A lower bound worked in full for HPCHPH, (3e, 3o)

The model geometry is planar C2v, with these bond lengths in Å: each C–P 1.73; P1–H1, P2–H3 1.43; C–H2 1.09. Angles: P2–C–P1 133°, H1–P1–C 97°. Dihedral: P2–C–P1–H1 0°. H is the Coulomb Hamiltonian of 3 electrons in the 3 natural orbitals of a ²A₂ CASSCF/cc-pVDZ solution, with 18 inner orbitals (9 a₁, 1 a₂, 1 b₁, 7 b₂) kept full.

Orbitals (C2v labels; main atomic weights):
1 (b₁): π(C–P); P 3p 50%, C 2p 49%
2 (a₂): nonbonding π; P 3p 100%
3 (b₁): π*(C–P); P 3p 49%, C 2p 50%

With E_pq = Σ_σ a†_pσ a_qσ, and leaving out the constant energy of the nuclei and inner orbitals, H = Σ h_pq E_pq + ½ Σ (pq|rs)(E_pq E_rs − δ_qr E_ps). The integrals below, rounded to whole millihartrees (mEh), define this finite model, whose lower bounds say nothing about the continuum. Those not related to them by permutation symmetry are zero.
h₁₁ = −990, h₂₂ = −779, h₃₃ = −722, h₁₃ = −87
(11|11) = 351, (22|22) = 290, (33|33) = 355, (11|22) = 278, (11|33) = 345, (22|33) = 277
(12|12) = 71, (13|13) = 87, (23|23) = 70
(11|13) = 69, (12|23) = −66, (13|22) = −15, (13|33) = 71

Enclose its lowest doublet energy E by a trial state and a certificate short enough to check.

Energy bounds are rounded outwards (lower ones down, upper ones up), and floors on eigenvalues and the certificate's constant are rounded down. Gaps come from the printed energies.

The determinant Φ with occupations |210⟩ has E₀ = 2h₁₁ + h₂₂ + (11|11) + 2(11|22) − (12|12) = −1923. These orthogonal functions have its spin:
E₃₂E₂₁Φ, with squared norm 2 and coupling to Φ h₁₃ + (11|13) + (12|23) + (13|22) = −99
E₃₁²Φ/2, with coupling to Φ (13|13) = 87, lies −2h₁₁ + 2h₃₃ − (11|11) + (33|33) − 2(11|22) + 2(22|33) + (12|12) − (23|23) = 539 above it
On Φ and these, H − E₀ has the lower triangle [0; −99, 646; 87, 101, 539]. The coefficients 1, 0.17, −0.18 give E ≤ −1923 − 35.0282/1.0902 ≤ −1955.13. Full CI, which is numerically exact, gives E ≤ −1961.367, so the correlation energy E₀ − E is 38.367 mEh.

On 3 electrons, H is a sum over pairs of K = (h + h′)/2 + v, where h and h′ act on the pair's two electrons and v is their repulsion. A doublet has on average 1.5 singlet and 1.5 triplet pairs. Each costs at least K's lowest eigenvalue for its spin (the D condition). The normalized pair 11 has 2×(−990)/2 + 351 = −639.0, and 12 has (−990 − 779)/2 + 278 ± 71. Here are K's blocks, as rounded lower triangles, each with a floor on its eigenvalues that was proved by exact elimination.
Singlet 11, 13, 22, 33: [−639.0; 36.1, −424.0; 71.0, −93.3, −489.0; 87.0, 38.9, 70.0, −367.0] ≥ −691.1
Singlet 12, 23: [−535.5; −124.5, −403.5] ≥ −610.5
Triplet 12, 23: [−677.5; −7.5, −543.5] ≥ −678.0
Triplet 13: −598.0
So E ≥ −1.5×691.1 − 1.5×678.0 ≥ −2053.7, a gap of 241% of the correlation energy.

Holes give the Q condition. The full shell has the Fock elements F₁₁ = −990 + 351 + 2×278 − 71 + 2×345 − 87 = 449, F₂₂ = −779 + 290 + 2×278 − 71 + 2×277 − 70 = 480, F₃₃ = −722 + 355 + 2×345 − 87 + 2×277 − 70 = 720 and F₁₃ = 89, and the energy tr(h + F) = −842. Its 3 holes have −F for h and the same repulsion, and form 1.5 singlet and 1.5 triplet pairs.
Singlet 11, 13, 22, 33: [−98.0; 34.6, −152.5; 71.0, −93.3, −190.0; 87.0, 37.5, 70.0, −365.0] ≥ −414.4
Singlet 12, 23: [−115.5; −125.5, −253.0] ≥ −327.4
Triplet 12, 23: [−257.5; −6.5, −393.0] ≥ −393.4
Triplet 13: −326.5
So E ≥ −842 − 1.5×414.4 − 1.5×393.4 = −2053.7, a gap of 241%.

Subtracting squares first does better. Let γ_pq = ⟨E_pq⟩ and Γ_pq,rs = Σ_στ ⟨a†_pσ a†_qτ a_sτ a_rσ⟩ = Γ_qp,sr = Γ_rs,pq in a real state, so that ⟨H⟩ = Σ h_pq γ_pq + ½ Σ (pr|qs) Γ_pq,rs. ‖B‖² is ⟨B†B⟩ summed over any spin components, and P†_pq = a†_p↑a†_q↓ + a†_q↑a†_p↓ (one term if p = q).
s₁ = ‖P†₁₂ − 0.3P†₂₃‖² = 2.18 − γ₁₁ − 1.09γ₂₂ − 0.09γ₃₃ + 0.6γ₁₃ + Γ₁₂,₁₂ + Γ₁₂,₂₁ + 0.09Γ₂₃,₂₃ + 0.09Γ₂₃,₃₂ − 0.6Γ₁₂,₂₃ − 0.6Γ₁₂,₃₂
s₂ = ‖P†₂₂ + 0.98P†₁₁ + 0.23P†₃₃‖² = 2.0133 − 0.9604γ₁₁ − γ₂₂ − 0.0529γ₃₃ + 0.4802Γ₁₁,₁₁ + 0.5Γ₂₂,₂₂ + 0.02645Γ₃₃,₃₃ + 0.98Γ₁₁,₂₂ + 0.2254Γ₁₁,₃₃ + 0.23Γ₂₂,₃₃
s₃ = ‖P†₁₁ + 0.35P†₁₃ + 0.24P†₃₃‖² = 1.3026 − 1.1225γ₁₁ − 0.1801γ₃₃ − 0.868γ₁₃ + 0.5Γ₁₁,₁₁ + 0.1225Γ₁₃,₁₃ + 0.1225Γ₁₃,₃₁ + 0.0288Γ₃₃,₃₃ + 0.7Γ₁₁,₁₃ + 0.24Γ₁₁,₃₃ + 0.168Γ₁₃,₃₃
s₄ = ‖P†₂₂ − 0.97P†₁₁ − 0.23P†₃₃‖² = 1.9938 − 0.9409γ₁₁ − γ₂₂ − 0.0529γ₃₃ + 0.47045Γ₁₁,₁₁ + 0.5Γ₂₂,₂₂ + 0.02645Γ₃₃,₃₃ − 0.97Γ₁₁,₂₂ + 0.2231Γ₁₁,₃₃ − 0.23Γ₂₂,₃₃
s₅ = ‖P†₁₃ − 0.33P†₁₁ − 0.08P†₃₃‖² = 2.1153 − 1.1089γ₁₁ − 1.0064γ₃₃ + 0.82γ₁₃ + 0.05445Γ₁₁,₁₁ + Γ₁₃,₁₃ + Γ₁₃,₃₁ + 0.0032Γ₃₃,₃₃ − 0.66Γ₁₁,₁₃ + 0.0264Γ₁₁,₃₃ − 0.16Γ₁₃,₃₃

In ⟨H⟩ − 109s₁ − 81.4s₂ − 74.8s₃ − 23.4s₄ − 36s₅, these coefficients change:
constant: −2.18×109 − 2.0133×81.4 − 1.3026×74.8 − 1.9938×23.4 − 2.1153×36 ≥ −621.75
γ₁₁: −990 + 109 + 0.9604×81.4 + 1.1225×74.8 + 0.9409×23.4 + 1.1089×36 ≈ −656.92
γ₂₂: −779 + 1.09×109 + 81.4 + 23.4 = −555.39
γ₃₃: −722 + 0.09×109 + 0.0529×81.4 + 0.1801×74.8 + 0.0529×23.4 + 1.0064×36 ≈ −656.94
γ₁₃: −174 − 0.6×109 + 0.868×74.8 − 0.82×36 ≈ −203.99
Γ₁₁,₁₁: 175.5 − 0.4802×81.4 − 0.5×74.8 − 0.47045×23.4 − 0.05445×36 ≈ 86.04
Γ₁₂,₁₂: 278 − 109 = 169
Γ₁₂,₂₁: 71 − 109 = −38
Γ₁₃,₁₃: 345 − 0.1225×74.8 − 36 ≈ 299.84
Γ₁₃,₃₁: 87 − 0.1225×74.8 − 36 ≈ 41.84
Γ₂₂,₂₂: 145 − 0.5×81.4 − 0.5×23.4 = 92.6
Γ₂₃,₂₃: 277 − 0.09×109 = 267.19
Γ₂₃,₃₂: 70 − 0.09×109 = 60.19
Γ₃₃,₃₃: 177.5 − 0.02645×81.4 − 0.0288×74.8 − 0.02645×23.4 − 0.0032×36 ≈ 172.46
Γ₁₁,₁₃: 138 − 0.7×74.8 + 0.66×36 = 109.4
Γ₁₁,₂₂: 71 − 0.98×81.4 + 0.97×23.4 ≈ 13.93
Γ₁₁,₃₃: 87 − 0.2254×81.4 − 0.24×74.8 − 0.2231×23.4 − 0.0264×36 ≈ 44.53
Γ₁₂,₂₃: −132 + 0.6×109 = −66.6
Γ₁₂,₃₂: −30 + 0.6×109 = 35.4
Γ₁₃,₃₃: 142 − 0.168×74.8 + 0.16×36 ≈ 135.19
Γ₂₂,₃₃: 70 − 0.23×81.4 + 0.23×23.4 = 56.66
Sharing each, unrounded, among its equal moments gives new integrals, and a new K.
Singlet 11, 13, 22, 33: [−484.84; 5.23, −315.26; 13.93, −93.34, −370.19; 44.53, 23.47, 56.66, −312.03] ≥ −495.65
Singlet 12, 23: [−475.16; −66.60, −278.79] ≥ −495.62
Triplet 12, 23: [−399.16; 0.00, −399.17] ≥ −399.17
Triplet 13: at least −398.94
So E ≥ −621.75 − 1.5×495.65 − 1.5×399.17 = −1963.98, a gap of 6.8%, and with the short trial state −1963.98 ≤ E ≤ −1955.13.

What each square buys, with the weights optimized afresh each time:
square | E ≥ with those up to it | E ≥ with all but it
s₁ | −1997.4 | −2038.6
s₂ | −1974.4 | −1989.0
s₃ | −1967.8 | −1973.6
s₄ | −1966.6 | −1967.3
s₅ | −1964.0 | −1966.6

A semidefinite program over all squares of aa, a†a† and a†a (DQG) certifies −1963.52 (a gap of 5.6%, in 0.01 s). Adding T1 and T2′, the sums of two squares of cubic operators whose three-electron terms cancel, gives −1961.368 (exact but for rounding).